Covering a molecule with small reduced density matrices: 9 electrons in 8 orbitals of the cyanomethyl radical with its C1–H4 and C1–H5 bonds stretched to 1.45 Å

The cyanomethyl radical (C₂H₂N, SMILES [CH2]C#N, with its heavy atoms numbered from the left), with its C1–H4 and C1–H5 bonds stretched from 1.07 to 1.45 Å. Bond lengths in Å: C2–N 1.16. We keep 9 electrons in 8 localized ROHF/cc-pVDZ orbitals of the doublet, and freeze the other 12. Filled in the mean field: 1 = σ(C1–H4), 2 = σ(C1–H5), 3 = sp(N), 4 = π(C2–N). Half filled: 5 = p(C1) − p(N). Empty: 6 = π*(C2–N), 7 = σ*(C1–H4), 8 = σ*(C1–H5).

H = Σ h_pq E_pq + ½ Σ (pq|rs)(E_pq E_rs − δ_qr E_ps), where E_pq = a_p†a_q + b_p†b_q, and a and b annihilate up and down electrons. Our bounds are for this finite model, defined by these rounded integrals, with h_pq = h_qp, (pq|rs) = (qp|rs) = (rs|pq) and all others zero. Repulsion integrals under 12 were replaced by their mean field. All energies are in millihartree.
h11 = −3032, h22 = −3032, h33 = −3139, h44 = −3058, h55 = −3000, h66 = −2714, h77 = −2502, h88 = −2502, h12 = −138, h13 = −5, h17 = −410, h18 = −30, h23 = −5, h27 = −30, h28 = −410, h45 = −48, h46 = 118, h56 = −3, h78 = −7
(11|11) = 589, (11|22) = 347, (11|33) = 158, (11|44) = 225, (11|55) = 401, (11|66) = 257, (11|77) = 562, (11|88) = 347, (22|22) = 589, (22|33) = 158, (22|44) = 225, (22|55) = 401, (22|66) = 257, (22|77) = 347, (22|88) = 562, (33|33) = 766, (33|44) = 453, (33|55) = 246, (33|66) = 460, (33|77) = 157, (33|88) = 157, (44|44) = 497, (44|55) = 315, (44|66) = 495, (44|77) = 222, (44|88) = 222, (55|55) = 480, (55|66) = 348, (55|77) = 393, (55|88) = 393, (66|66) = 522, (66|77) = 254, (66|88) = 254, (77|77) = 585, (77|88) = 348, (88|88) = 585
(12|12) = 15, (15|15) = 31, (17|17) = 156, (18|18) = 18, (25|25) = 31, (27|27) = 18, (28|28) = 156, (34|34) = 35, (35|35) = 12, (36|36) = 49, (45|45) = 60, (46|46) = 126, (56|56) = 67, (57|57) = 20, (58|58) = 20, (78|78) = 17
(11|12) = 20, (11|17) = 19, (11|18) = −15, (11|27) = 32, (11|28) = 91, (11|45) = 64, (11|46) = 21, (11|56) = −80, (22|12) = 20, (22|17) = 91, (22|18) = 32, (22|27) = −15, (22|28) = 19, (22|45) = 64, (22|46) = 21, (22|56) = −80, (33|17) = 19, (33|28) = 19, (33|45) = −115, (33|46) = −134, (33|56) = 117, (44|17) = 39, (44|28) = 39, (44|45) = −60, (44|56) = 67, (44|78) = −18, (55|12) = 20, (55|17) = 107, (55|28) = 107, (55|45) = 61, (55|56) = −71, (55|78) = −19, (66|17) = 53, (66|28) = 53, (66|45) = −41, (66|46) = 17, (66|56) = 54, (66|78) = −19, (77|12) = 14, (77|18) = −15, (77|27) = 28, (77|28) = 95, (77|45) = 63, (77|46) = 20, (77|56) = −78, (88|12) = 14, (88|17) = 95, (88|18) = 28, (88|27) = −15, (88|45) = 63, (88|46) = 20, (88|56) = −78
(12|17) = 19, (12|28) = 19, (12|56) = −12, (15|16) = −13, (15|25) = 16, (15|57) = 22, (17|28) = 42, (17|45) = 24, (17|56) = −32, (17|78) = −15, (18|78) = 13, (25|26) = −13, (25|58) = 22, (27|78) = 13, (28|45) = 24, (28|56) = −32, (28|78) = −15, (34|35) = −20, (34|36) = −38, (35|36) = 24, (45|46) = 48, (45|56) = −55, (46|56) = −31

We want to raise a lower bound on the energy E of the lowest doublet by treating small clusters of orbitals exactly. Which clusters should they be, and how much does it matter that they agree where they overlap? The variational 2-RDM (two-electron reduced density matrix) lower bound, or bootstrap, is a semidefinite program. Its unknowns are the one- and two-body moments (expectation values), and it minimizes ⟨H⟩ under conditions that the true state meets. The moments that it finds, the minimizer, need not be those of any state. They can be taken real, and averaged over spin rotations and the changes of orbitals' signs that leave H unchanged. For an open shell, averaging over rotations makes the program smaller but the bound weaker. We start with the sum rules ⟨N⟩ = 9, ⟨E_pq N⟩ = 9⟨E_pq⟩ and ⟨S²⟩ = ¾, and with ⟨O†O⟩ ≥ 0 for every O that removes two electrons (the P condition), adds two (Q) or moves one (G). At each step we try several further conditions, and keep the cheapest that gains at least two thirds as much as the best.

For orbital 1, say, α1 = a1†a1, β1 = b1†b1, α1′ = 1 − α1, n1 = E11, m1 = 2 − n1, S1 is its spin, and z1, s1 and d1 project on zero, single and double occupation. A configuration lists the number of electrons in each orbital. The upper bound comes from a trial state, here the lowest doublet eigenvector, at −16416.878. Its main configurations, with their weights rounded down, are 22221000 88.8%, 22211100 2.3%, 02221020 1.9%, 20221002 1.9%, 22201200 1.5%, 22212000 0.83%. Numbers are computed in floating point unless they are called proved. Proved bounds are rounded outwards. Unproved energies and gains can be off by 1 in their last digit, as we round them so that they add up. Working uses the printed numbers, an expectation value given without working uses the unrounded moments, and a 0 may be a small number rounded.

Step 1. P, Q and G give −16431.596, which leaves a gap of 14.718. We show a few of the moments, rounded, in units of 10⁻³. We mostly pick ones that differ a lot from the trial state's, or that a test below depends on.
moment | meaning | trial state | minimizer
d6 | π*(C2–N) doubly occupied | 18 | 30
m2n8 | holes in σ(C1–H5) times electrons in σ*(C1–H5) | 94 | 122
n6n7 | electrons in π*(C2–N) times electrons in σ*(C1–H4) | 4 | 32
n6n8 | electrons in π*(C2–N) times electrons in σ*(C1–H5) | 4 | 32
S5·S6 | spin correlation of orbital 5 and π*(C2–N) | −14 | −19
E71² | a pair from σ(C1–H4) to σ*(C1–H4) | −287 | −318
E52E85 | electrons from σ(C1–H5) to orbital 5 and from orbital 5 to σ*(C1–H5) | −88 | −135
Against the trial state, the minimizer changes the terms of H that move no electrons by +18.37. Among the others, it saves most on moving a pair from σ(C1–H4) to σ*(C1–H4) (−4.83), then a pair from σ(C1–H5) to σ*(C1–H5) (−4.83), then a pair from π(C2–N) to π*(C2–N) (−4.67).

Erdahl's T1 condition is ⟨O†O + OO†⟩ ≥ 0 for any sum O of products of three annihilators. The three-body terms cancel. T2 is like T1, but for products of a creator followed by two annihilators. The negative eigenvalues of the whole T1 matrix, over spin orbitals, add up to −421 in those units, with most weight on products of the orbitals 456 (12%), 157 (9%), 258 (9%) and 147 (4%). Those of T2 add up to −1898, led by 6†56 (4%), 6†46 (3%), 1†15 (3%) and 2†25 (3%).

To find the numbered tests, we scan thousands of simple inequalities at the minimizer, and pick a few that it breaks, favouring short ones with a large estimated gain.

(1) This tests the amplitude for moving an electron from σ(C1–H5) to σ*(C1–H5) with the T2 operators u = a5†a2a8, v = b5†a2b2 and w = b5†a8b8, writing (u,v) for ⟨u†v + vu†⟩.
(u,u) = ⟨α2α5′α8 + α2′α5α8′⟩ = ⟨α8 + α2′α5 − α2′α8 − α5α8⟩ = 32 + 15 − 31 − 16 = 0
(v,v) = ⟨α2β2β5′ + α2′β2′β5⟩ = ⟨1 − α2′ − β2′ − β5 + α2′β2′ + α2′β5 + β2′β5⟩ = 1000 − 31 − 31 − 507 + 30 + 16 + 15 = 492
(w,w) = ⟨β5′α8β8 + β5α8′β8′⟩ = ⟨β5 − β5α8 − β5β8 + α8β8⟩ = 507 − 15 − 16 + 29 = 505
(u,v) = ⟨a8†b5†b2a5⟩ = −48
(u,w) = ⟨−a5†b8†b5a2⟩ = 48
(v,w) = ⟨a8†b8†b2a2⟩ = −159
For O = 12u + v − w, (O,O) = 144(0) + 492 + 505 + 24(−48) − 24(48) − 2(−159) = −989, which is impossible. The trial state gives 268.

(2) The spin of orbital 5 can couple to π*(C2–N) only while that holds one electron, and S5·S6 is −¾ in a singlet and ¼ in a triplet. So S5·S6 ≥ −¾ s6.
⟨¾ s6 + S5·S6⟩ = ¾(10) + (−19) = −11.5, which is impossible. The trial state gives 10.3.

We can ask that a few orbitals have a positive reduced density matrix, with only the electron numbers and spins that the other orbitals can complete. Its higher moments are new unknowns, shared with any other condition on those orbitals.
A condition's cost is its number of Lagrange multipliers: one for an equation or inequality, and r(r + 1)/2 for each spin block with r rows, which makes 6304 for P, Q and G. Its least eigenvalue is that of its matrix at the current minimizer, in the moments' units, with a row for each distinct product of operators. Its gain is the rise in the bound when we add it and solve again. A density matrix has a row for each allowed state. Higher moments are chosen to make the least eigenvalue as large as possible, even where kept conditions share them.
We rank the small sets of orbitals by an estimate of their gain, and try the leading ones and a few others. Once we have kept two sets of four orbitals, we rank only sets of three, and try a set of four only if a test points to it or it was a runner-up in the last step.
condition | cost | least eigenvalue | gain
density matrix of {5,6} | 15 | −2.3 | 0.450
density matrix of {1,3,7} | 105 | −0.02 | 0.015
density matrix of {1,5,7} | 105 | −1.2 | 1.699
density matrix of {2,5,8} | 105 | −1.2 | 1.699
density matrix of {4,5,6} | 105 | −0.90 | 2.189
density matrix of {1,5,6,7} | 944 | −0.30 | 3.412
density matrix of {2,4,5,8} | 944 | −0.30 | 2.501
We keep the density matrix of {1,5,6,7}, and the gap falls to 11.306.

T2′ extends T2 by letting each of its two squares add its own single annihilators, on any of the same orbitals, to O. Braces limit O to some orbitals. Doublet or quartet limits O to that spin. An independent density matrix keeps its higher moments to itself, which matters only if it has two or more orbitals in common with another. Three-positivity is ⟨O†O⟩ ≥ 0 for every O with terms of degree one and three, with the three-body moments as new unknowns.
How much of that density matrix was needed? Each of these follows from it, and is tried in its place.
condition | cost | least eigenvalue | gain | part of its gain
T1 on {1,5,6,7} | 220 | −11 | 1.517 | 44%
quartet T2 on {1,5,6,7} | 300 | −10 | 1.672 | 49%
density matrices of {1,5,6}, {1,5,7}, {1,6,7} and {5,6,7} | 420 | −1.2 | 2.982 | 87%
independent density matrices of {1,5,6}, {1,5,7}, {1,6,7} and {5,6,7} | 420 | – | 2.853 | 84%
T2′ on {1,5,6,7} | 2928 | −15 | 2.862 | 84%
T1 on {1,5,6,7} plus T2′ on {1,5,6,7} | 3148 | – | 2.875 | 84%
three-positivity on {1,5,6,7} | 5732 | −12 | 3.277 | 96%

Step 2. The unit is now 10⁻⁴.
moment | meaning | trial state | minimizer
z2 | σ(C1–H5) empty | 216 | 304
m4n6 | holes in π(C2–N) times electrons in π*(C2–N) | 986 | 1163
m4n8 | holes in π(C2–N) times electrons in σ*(C1–H5) | 45 | 385
n6n8 | electrons in π*(C2–N) times electrons in σ*(C1–H5) | 43 | 408
E82² | a pair from σ(C1–H5) to σ*(C1–H5) | −2868 | −3152

(3) X = α5 + α6 − α4′ takes integer values, so X(X − 1) ≥ 0.
⟨½X(X − 1)⟩ = ⟨α4′ − α4′α5 − α4′α6 + α5α6⟩ = 414 − 313 − 272 + 123 = −48, which is impossible. The trial state gives 8.

(4) This tests the amplitude for moving an electron from σ(C1–H5) to σ*(C1–H5) with the T2 operators u = b2†a2a8 and v = b5†a2a5.
(u,u) = ⟨α2β2′α8 + α2′β2α8′⟩ = ⟨α2′ − α2′β2′ − α2′α8 + β2′α8⟩ = 318 − 304 − 308 + 303 = 9
(v,v) = ⟨α2α5β5′ + α2′α5′β5⟩ = ⟨α5 − α2′α5 + α2′β5 − α5β5⟩ = 5073 − 174 + 168 − 218 = 4849
(u,v) = ⟨−a8†b5†b2a5⟩ = 520
For O = 10u − v, (O,O) = 100(9) + 4849 − 20(520) = −4651, which is impossible. The trial state gives 2105.

condition | cost | least eigenvalue | gain if independent | gain
density matrix of {1,2,5} | 105 | −2.4 | 0.084 | 0.087
density matrix of {1,2,7} | 105 | −1.8 | 0.302 | 0.391
density matrix of {2,5,8} | 105 | −11 | – | 1.915
density matrix of {4,5,6} | 105 | −5.3 | 1.833 | 2.100
density matrix of {1,2,5,8} | 944 | −2.9 | 3.029 | 3.049
density matrix of {2,4,5,8} | 944 | −2.8 | – | 2.684
We keep the density matrix of {4,5,6}, and the gap falls to 9.206.

Step 3.
moment | meaning | trial state | minimizer
d8 | σ*(C1–H5) doubly occupied | 215 | 302
m4n8 | holes in π(C2–N) times electrons in σ*(C1–H5) | 45 | 405
n6n8 | electrons in π*(C2–N) times electrons in σ*(C1–H5) | 43 | 404
E82² | a pair from σ(C1–H5) to σ*(C1–H5) | −2868 | −3100
E52E85 | electrons from σ(C1–H5) to orbital 5 and from orbital 5 to σ*(C1–H5) | −882 | −1553

The negative eigenvalues of T1 add up to −3351, led by 258 (15%), 248 (8%), 157 (7%) and 128 (5%). Those of T2 add up to −14204, led by 2†25 (4%), 5†28 (4%), 8†58 (4%) and 8†28 (3%).

(5) This tests the amplitude for moving an electron from σ(C1–H5) to σ*(C1–H5) with the T2 operators u = b8†a2a8 and v = b5†a5a8.
(u,u) = ⟨α2α8β8′ + α2′α8′β8⟩ = ⟨α8 − α2′α8 + α2′β8 − α8β8⟩ = 312 − 303 + 299 − 302 = 6
(v,v) = ⟨α5β5′α8 + α5′β5α8′⟩ = ⟨β5 − α5β5 + α5α8 − β5α8⟩ = 5057 − 160 + 145 − 179 = 4863
(u,v) = ⟨−a5†b8†b5a2⟩ = 554
For O = 11u − v, (O,O) = 121(6) + 4863 − 22(554) = −6599, which is impossible. The trial state gives 2134.

condition | cost | least eigenvalue | gain if independent | gain
density matrix of {1,2,7} | 105 | −1.6 | 0.310 | 0.400
density matrix of {1,2,8} | 105 | −1.9 | – | 0.360
density matrix of {2,5,8} | 105 | −9.5 | – | 2.329
density matrix of {2,6,7} | 105 | −0.55 | 0.001 | 0.003
density matrix of {1,2,5,8} | 944 | −2.7 | 3.518 | 3.540
density matrix of {2,5,6,8} | 944 | −2.5 | 3.028 | 3.085
The last addition has raised the gain of the density matrix of {2,5,8} from 1.915 to 2.329. We keep the density matrix of {1,2,5,8}, and the gap falls to 5.666.

Step 4.
moment | meaning | trial state | minimizer
z2 | σ(C1–H5) empty | 216 | 248
m4n8 | holes in π(C2–N) times electrons in σ*(C1–H5) | 45 | 656
n6n8 | electrons in π*(C2–N) times electrons in σ*(C1–H5) | 43 | 650
E64² | a pair from π(C2–N) to π*(C2–N) | −2456 | −2628
E62E25 | electrons from σ(C1–H5) to π*(C2–N) and from orbital 5 to σ(C1–H5) | 33 | 275
Against the trial state, the minimizer changes the terms of H that move no electrons by +10.17. Among the others, it saves most on moving a pair from π(C2–N) to π*(C2–N) (−2.16), then a pair from σ(C1–H5) to σ*(C1–H5) (−1.64), then two electrons from σ(C1–H5) and orbital 5 to π*(C2–N) and σ*(C1–H5) (−1.51).

(6) This tests the amplitude for moving an electron from orbital 5 to π*(C2–N) with the T2 operators u = b2†a2a5, v = b2†a2a6 and w = b6†a5a6.
(u,u) = ⟨α2β2′α5 + α2′β2α5′⟩ = ⟨α2′ − α2′β2′ − α2′α5 + β2′α5⟩ = 306 − 248 − 173 + 155 = 40
(v,v) = ⟨α2β2′α6 + α2′β2α6′⟩ = ⟨α2′ − α2′β2′ − α2′α6 + β2′α6⟩ = 306 − 248 − 148 + 154 = 64
(w,w) = ⟨α5α6β6′ + α5′α6′β6⟩ = ⟨β6 + α5α6 − α5β6 − α6β6⟩ = 351 + 128 − 217 − 202 = 60
(u,v) = ⟨−a6†a5α2′ + a6†a5β2′⟩ = −72 + 7 = −65
(u,w) = ⟨a2†b6†b2a6⟩ = −7
(v,w) = ⟨−a2†b6†b2a5⟩ = −65
For O = 2u + 2v + w, (O,O) = 4(40) + 4(64) + 60 + 8(−65) + 4(−7) + 4(−65) = −332, which is impossible. The trial state gives 301.

condition | cost | least eigenvalue | gain if independent | gain
density matrix of {1,7,8} | 105 | −2.5 | 0.238 | 0.420
density matrix of {2,3,5} | 105 | −0.22 | 0.000 | 0.000
density matrix of {2,5,6} | 105 | −9.4 | 0.203 | 0.365
density matrix of {2,7,8} | 105 | −2.5 | 0.195 | 0.328
density matrix of {2,5,6,8} | 944 | −2.8 | 0.632 | 0.852
We keep the density matrix of {2,5,6,8}, and the gap falls to 4.814.

Step 5.
moment | meaning | trial state | minimizer
m2 | holes in σ(C1–H5) | 520 | 591
n6n7 | electrons in π*(C2–N) times electrons in σ*(C1–H4) | 43 | 130
n6n8 | electrons in π*(C2–N) times electrons in σ*(C1–H5) | 43 | 128
E87 | an electron from σ*(C1–H4) to σ*(C1–H5) | 35 | 139
E64² | a pair from π(C2–N) to π*(C2–N) | −2456 | −2598

The negative eigenvalues of T1 add up to −1578, led by 258 (11%), 157 (11%), 127 (6%) and 128 (6%). Those of T2 add up to −5971, led by 5†46 (3%), 5†17 (3%), 8†17 (3%) and 7†28 (3%).

condition | cost | least eigenvalue | gain if independent | gain
density matrix of {1,2,4} | 105 | 0.45 | 0.000 | 0.000
density matrix of {1,7,8} | 105 | −2.2 | 0.225 | 0.385
density matrix of {2,7,8} | 105 | −2.4 | 0.210 | 0.373
density matrix of {3,4,6} | 105 | −0.49 | 0.136 | 0.142
We keep the density matrix of {1,7,8}, and the gap falls to 4.429.

These five additions cost 3042. Leaving out each addition in turn would lose 3.781, 2.235, 1.440, 0.817 and 0.385. For comparison, P, Q and G would leave 4.130 with all of T1 at a cost of 15792, or 0.677 with all of T2′ at a cost of 164856.

For the member of the multiplet with Sz = S, which S₊ annihilates, instead of the average over rotations, P, Q and G alone would cost 18200 and leave an energy gap of 6.354.

For the conditions that we kept, the Lagrange multipliers write H as a constant plus terms with nonnegative expectation values (a sum-of-squares certificate, too long to print). Rounding them and the trial state, checking in exact arithmetic and rounding the result outwards proves −16421.308 ≤ E ≤ −16416.878.
Evaluating the certificate in the trial state shows where the remaining gap is, rounded so as to add up: 0.141 in P, 0.307 in Q, 2.511 in G, 0.439 in the density matrix of {1,5,6,7}, 0.249 in the density matrix of {4,5,6}, 0.320 in the density matrix of {1,2,5,8}, 0.271 in the density matrix of {2,5,6,8} and 0.191 in the density matrix of {1,7,8}.